Delsarte–Yudin bounds for 10 pure states on ℂP² with the long-range repulsion −√r

N = 10 pure states of a system with 3 levels act as classical particles. Unit vectors x and y have the distance r = √(1 − |⟨x,y⟩|²). The energy E sums −√r over all 45 pairs, and E₀ is its minimum.

Bounds are rounded outwards (lower ones down, upper ones up). Gaps come from the printed bounds.

With t = |⟨x,y⟩|², a pair has f(t) = −(1 − t)^(1/4). The zonal polynomials of ℂP² are P₁ = (3t − 1)/2, P₂ = (10t² − 8t + 1)/3, P₃ = (35t³ − 45t² + 15t − 1)/4, P₄ = (126t⁴ − 224t³ + 126t² − 24t + 1)/5, … By the addition theorem, each structure factor S_k = 1 + (1/5) Σ_pairs P_k(t) is a sum of squares. For h = Σ c_k P_k,
E = 50 c₀ − 5 h(1) + Σ_pairs (f − h) + 5 Σ_(k≥1) c_k S_k,
so E₀ ≥ 50 c₀ − 5 h(1) if h ≤ f and c₁, c₂, … ≥ 0.

Where should h touch f? The uniform moments are ⟨t^j⟩ = 1/3, 1/6, 1/10, … If S₁ to S_m vanished, a particle's 9 partners would have Σ t^j = 10⟨t^j⟩ − 1 = 7/3, 2/3, 0, … up to j = m. Rule m, the Gauss or Radau quadrature for these sums, puts w partners at each root t of a polynomial. As f's derivatives are nonnegative, its Hermite interpolant there is an h ≤ f. Each has c_k ≥ 0, and proves E₀ ≥ 5 Σ w f. The last column is the rule's own 1 + Σ w P_(m+1)(t), which no real configuration can make negative. All entries are calculated from the unrounded t and w.
m | polynomial | t (w) | f(t) | lower bound | S_(m+1)
1 | 27t − 7 | 7/27 (9) | −0.9277 | −41.7474 | −0.21
2 | t(7t − 2) | 0 (0.83), 2/7 (8.17) | −1.000, −0.9193 | −41.70568 | 1.7
At m = 3, 5t² + 14t − 4 has a root outside (0, 1). Rule 2 has S₄ = 1.2, S₅ = 0.34, S₆ = 1.4, S₇ = 1.0, S₈ = 0.79, and nothing negative up to k = 14, so by duality those degrees add nothing.

For an explicit h of degree 2, round the nodes to 0, 0.3, 0.3 (doubled where h is tangent). Calculated unrounded and shown to 6 decimals, f's divided differences are
order 0: −1, −0.914691, −0.914691
order 1: 0.284363, 0.326675
order 2: 0.141043
h = −1 + 0.284363t + 0.141043t(t − 0.3)
= −1 + 0.24205t + 0.141043t²
= −0.89581 + 0.236589 P₁ + 0.042313 P₂.
Here f − h = t(t − 0.3)² f⁽³⁾(ξ)/6 ≥ 0, h(1) = −0.61691 and E₀ ≥ −41.7060.

The best of 1000 numerical descents has, numerically, 2 kinds of site (6 + 4). Its pairs lie at t = 1/9 (×6), 1/5 (×15), 1/3 (×24), where f = −0.9710, −0.9457, −0.9036. Its verified energy gives −41.70568 ≤ E₀ ≤ −41.69847. Random positions average −40.000, so the correlation energy (the amount that the upper bound saves) is 1.698. Relative to the correlation energy, the gap is 2.9% at degree 1 and 0.42% at 2.

Of the remaining gap of 0.00721, Σ (f − h) supplies 85.8% (all shares are uncertified, and from unrounded values). Here the trial's pairs are assigned to the relaxed optimum's nearest shell in t:
r | partners, relaxed | partners, trial | share of gap
0.845 | 8.17 | 7.8 | 59.4%
1.000 | 0.83 | 1.2 | 26.4%
The S_k supply 14.2%. Forbidding P_k at degree 2 adds the last column to the relative gap. A 0 means zero within the solvers' tolerance.
k | c_k | relaxed S_k | trial S_k | share of gap | loss
1 | 0.236 | 0 | 0 | 0% | 194%
2 | 0.0414 | 0 | 0.0049 | 14.2% | 2.5%

No slack term can exceed the gap, so a ground state has every r ≥ 0.65 (by interval bounds on the last f − h; the trial's least is 0.816) and S₁ ≤ 0.00721/(5c₁) ≤ 0.0062.